The order of the low levels of He₄⁶⁺ (regular tetrahedron, R = 0.8 bohr)

Two electrons move in the continuum around fixed nuclei: He(1), He(2), He(3) and He(4) form a regular tetrahedron of edge R, where R = 0.8. In atomic units Ĥ = h₁ + h₂ + 1/r₁₂, with h = −∇²/2 − 2/r_He(1) − 2/r_He(2) − 2/r_He(3) − 2/r_He(4). Energies omit the nuclear repulsion, 6·4/0.8 = 30. The point group is Td, with He(1) at (0.28, 0.28, 0.28), He(2) at (−0.28, −0.28, 0.28), He(3) at (0.28, −0.28, −0.28) and He(4) at (−0.28, 0.28, −0.28). Levels are numbered 1¹A₁, 2¹A₁, … in each sector. How much of their order can be proved?

Bounds are rounded outwards (lower ones down, upper ones up). Gaps come from the printed numbers.

The states of h below −1.68 are counted by the eigenvalues above 1 of its Birman–Schwinger kernel. Expanding that in 2024 Sturmians, with a bound on the rest, shows that eigenvalue number 30 is at most 0.929, so there are only 29: 4×a₁ + 6×t₂ + 2×e + t₁. Gaussian orbitals |i⟩ approximate those, and 2×a₁ + 2×t₂ + e more allow for correlation. Bounds on their residuals prove h ≥ Σ eᵢ|i⟩⟨i| − 1.68(1 − P), where P projects on all 39. These are the main ones used below, with their radius about the centre of charge and their e:

orbital | √⟨r²⟩ | e
1a₁ | 0.591 | −10.920
1t₂ | 0.849 | −6.778
2a₁ | 1.43 | −4.444
2t₂ | 1.42 | −3.602
1e | 1.5 | −3.431
3t₂ | 1.9 | −3.090
3a₁ | 2.7 | −2.376

Without repulsion a configuration has its bare energy, the sum of its e. A state with an electron outside P is only known to lie above −10.920 − 1.68 = −12.600, a ceiling on every bound from these orbitals. Bazley's projection restores part of the repulsion: by Cauchy–Schwarz, 1/r₁₂ is at least the operator that is (Q r₁₂ Q)⁻¹ on a set Q of configurations and 0 elsewhere, so that replacement lowers every level. Here Q holds all 1521 products, and the true Ĥ in the same space gives upper bounds (51 s). Each gap is relative to the level's distance below the one-electron ion at −10.920.

level | leading configuration (uncertified) | its bare energy | lower | upper | gap
1¹A₁ | (1a₁)² 99% | −10.920 − 10.920 = −21.840 | −20.315 | −20.239 | 0.82%
1³T₂ | 1a₁ 1t₂ over 99% | −10.920 − 6.778 = −17.698 | −16.668 | −16.651 | 0.30%
1¹T₂ | 1a₁ 1t₂ 98% | −10.920 − 6.778 = −17.698 | −16.301 | −16.215 | 1.6%
1³A₁ | 1a₁ 2a₁ 99% | −10.920 − 4.444 = −15.364 | −14.607 | −14.597 | 0.27%
2¹A₁ | 1a₁ 2a₁ 97% | −10.920 − 4.444 = −15.364 | −14.494 | −14.450 | 1.2%
2³T₂ | 1a₁ 2t₂ 97% | −10.920 − 3.602 = −14.522 | −13.760 | −13.734 | 0.92%
2¹T₂ | 1a₁ 2t₂ 94% | −10.920 − 3.602 = −14.522 | −13.749 | −13.717 | 1.1%
1³E | 1a₁ 1e 98% | −10.920 − 3.431 = −14.351 | −13.622 | −13.597 | 0.93%
1¹E | 1a₁ 1e 95% | −10.920 − 3.431 = −14.351 | −13.619 | −13.588 | 1.2%
3³T₂ | 1a₁ 3t₂ 97% | −10.920 − 3.090 = −14.010 | −13.411 | −13.399 | 0.48%
3¹T₂ | 1a₁ 3t₂ 95% | −10.920 − 3.090 = −14.010 | −13.368 | −13.338 | 1.2%
2³A₁ | 1a₁ 3a₁ 98% | −10.920 − 2.376 = −13.296 | −12.842 | −12.815 | 1.4%
3¹A₁ | 1a₁ 3a₁ 96% | −10.920 − 2.376 = −13.296 | −12.812 | −12.759 | 2.9%

The same calculation puts every other level at −12.600 or above, so exactly 3·1 + 1·2 + 5·3 + 1·6 + 3·9 = 53 states lie lower, counting each level's spin and spatial degeneracy. The proved order is 1¹A₁ < 1³T₂ < 1¹T₂ < 1³A₁ < 2¹A₁ < {2³T₂, 2¹T₂} < {1³E, 1¹E} < 3³T₂ < 3¹T₂ < 2³A₁ < 3¹A₁, with overlapping enclosures in braces.

Separate Temple–Lehmann bounds with correlated Gaussians narrow 1¹A₁ to [−20.2444102, −20.2443974], 1³T₂ to [−16.6527323, −16.6526631] and 1¹T₂ to [−16.222963, −16.222666].

Where one configuration makes up at least half of both a triplet and a singlet of the same symmetry, the best of these enclosures test Hund's rule. The means are those of the pure configuration in each spin:

configuration | levels | ⟨r₁₂⟩ | ⟨1/r₁₂⟩ | singlet − triplet | lower level
1a₁ 1t₂ | 1³T₂, 1¹T₂ | 1.07, 0.833 | 1.07, 1.58 | [0.4297001, 0.4300663] | triplet
1a₁ 2a₁ | 1³A₁, 2¹A₁ | 1.46, 1.42 | 0.792, 0.974 | [0.103, 0.157] | triplet
1a₁ 2t₂ | 2³T₂, 2¹T₂ | 1.44, 1.42 | 0.822, 0.891 | [−0.015, 0.043] | undecided
1a₁ 1e | 1³E, 1¹E | 1.49, 1.48 | 0.787, 0.837 | [−0.022, 0.034] | undecided
1a₁ 3t₂ | 3³T₂, 3¹T₂ | 1.90, 1.88 | 0.632, 0.704 | [0.031, 0.073] | triplet
1a₁ 3a₁ | 2³A₁, 3¹A₁ | 2.57, 2.56 | 0.483, 0.541 | [0.003, 0.083] | triplet